Where the heavier nuclei go in HeH₄⁵⁺ as a piece of the face-centred cubic lattice

Sites 1–5 are fixed at (0,0,1), (1,0,0), (2,0,1), (2,1,0) and (3,1,1), in units of 1.1/√2. Arrangement I has He on 1; II has He on 2; III has He on 3; IV has He on 4; V has He on 5. The other sites hold protons. An electron in ℝ³ has H = −½Δ − Σ Zᵢ/rᵢ in atomic units, Zᵢ being the 5 charges and rᵢ its distances to them. How do I, II, III, IV and V rank by the ground energy E, and by E + U with the nuclear repulsion U?

Bounds are rounded outwards (lower ones down, upper ones up). Differences and the percentage come from the printed bounds.

First, each one's point group, its repulsion, and the upper bound from an atomic orbital exp(−Zᵢrᵢ) on the best site:
I (C₁): U = 7/1.1 + 2/√2.42 + 3/√3.63 + 2/√6.05 is in [10.036992, 10.036993]. Site 1 feels the potential 1/1.1 + 1/1.56 + 1/1.91 + 1/2.46 ≈ 2.48, and gives E ≤ −4.44.
II (C₁): U = 9/1.1 + 1/√2.42 + 3/√3.63 + 1/√6.05 is in [10.805791, 10.805792]. Site 2 feels the potential 3/1.1 + 1/1.91 ≈ 3.25, and gives E ≤ −5.14.
III (C₁): U = 9/1.1 + 2/√2.42 + 2/√3.63 + 1/√6.05 is in [10.923752, 10.923753]. Site 3 feels the potential 3/1.1 + 1/1.56 ≈ 3.37, and gives E ≤ −5.25.
IV (C₁): U = 9/1.1 + 1/√2.42 + 3/√3.63 + 1/√6.05 is in [10.805791, 10.805792]. Site 4 feels the potential 3/1.1 + 1/1.91 ≈ 3.25, and gives E ≤ −5.14.
V (C₁): U = 8/1.1 + 1/√2.42 + 3/√3.63 + 2/√6.05 is in [10.303258, 10.303259]. Site 5 feels the potential 2/1.1 + 1/1.91 + 1/2.46 ≈ 2.75, and gives E ≤ −4.67.

By Lieb's monotonicity theorem, E can't fall if none of the 10 distances shrinks. No matching of equal nuclei does that for any two of I, II, III, IV and V.

Write E = −k²/2. Relative to −½Δ + k²/2, each k/rᵢ has the eigenvalue 1/n on the nth shell of Sturmians (hydrogen orbitals with exponent k) about its site. Raising these to 1/(N+1) past shell N can only strengthen the attraction, and dropping them only weaken it, so finite matrices enclose E (Birman–Schwinger). The table has these enclosures, and how many of the 10 pairs they order.
N | I | II | III | IV | V | by E | by E+U | time
2 | [−5.77, −3.70] | [−6.03, −4.15] | [−6.06, −4.24] | [−6.05, −4.20] | [−5.91, −3.91] | 0 | 0 | 0.2 s
4 | [−5.00, −4.72] | [−5.50, −5.24] | [−5.58, −5.35] | [−5.52, −5.25] | [−5.22, −4.89] | 6 | 1 | 0.3 s
6 | [−4.922, −4.840] | [−5.439, −5.362] | [−5.530, −5.463] | [−5.463, −5.387] | [−5.140, −5.046] | 8 | 6 | 0.7 s
9 | [−4.901, −4.872] | [−5.421, −5.394] | [−5.514, −5.490] | [−5.446, −5.419] | [−5.117, −5.085] | 9 | 8 | 8.2 s

N = 9 leaves open II/IV in E, and II/III, II/IV in E + U. The ground state is invariant under its point group, and the same shells give a floor ρ under the second invariant level. So an invariant Gaussian trial function with variance σ² has Temple's E ≥ ⟨H⟩ − σ²/(ρ − ⟨H⟩).
II: 565 functions (25 s) give E ≤ ⟨H⟩ ≤ −5.410608 and σ² ≤ 0.000165; with ρ = −3.84, E(II) ≥ −5.410608 − 0.000165/1.570608 ≥ −5.41072.
III: 565 functions (18 s) give E ≤ ⟨H⟩ ≤ −5.5048812 and σ² ≤ 0.000167; with ρ = −3.65, E(III) ≥ −5.5048812 − 0.000167/1.8548812 ≥ −5.504972.
IV: 565 functions (18 s) give E ≤ ⟨H⟩ ≤ −5.4355602 and σ² ≤ 0.000164; with ρ = −3.71, E(IV) ≥ −5.4355602 − 0.000164/1.7255602 ≥ −5.435656.

With the best bounds above, the differences in E are IV − III in [0.06922, 0.06942], II − IV in [0.02484, 0.02505], V − II in [0.293, 0.326] and I − V in [0.184, 0.245]. So III < IV < II < V < I. The widest enclosure is 5.3% of the least difference between III and I, 0.6038812. The differences in E + U are V − I in [0.021, 0.083], IV − V in [0.151, 0.184], II − IV in [0.02483, 0.02505] and III − II in [0.02359, 0.02381]. So I < V < IV < II < III.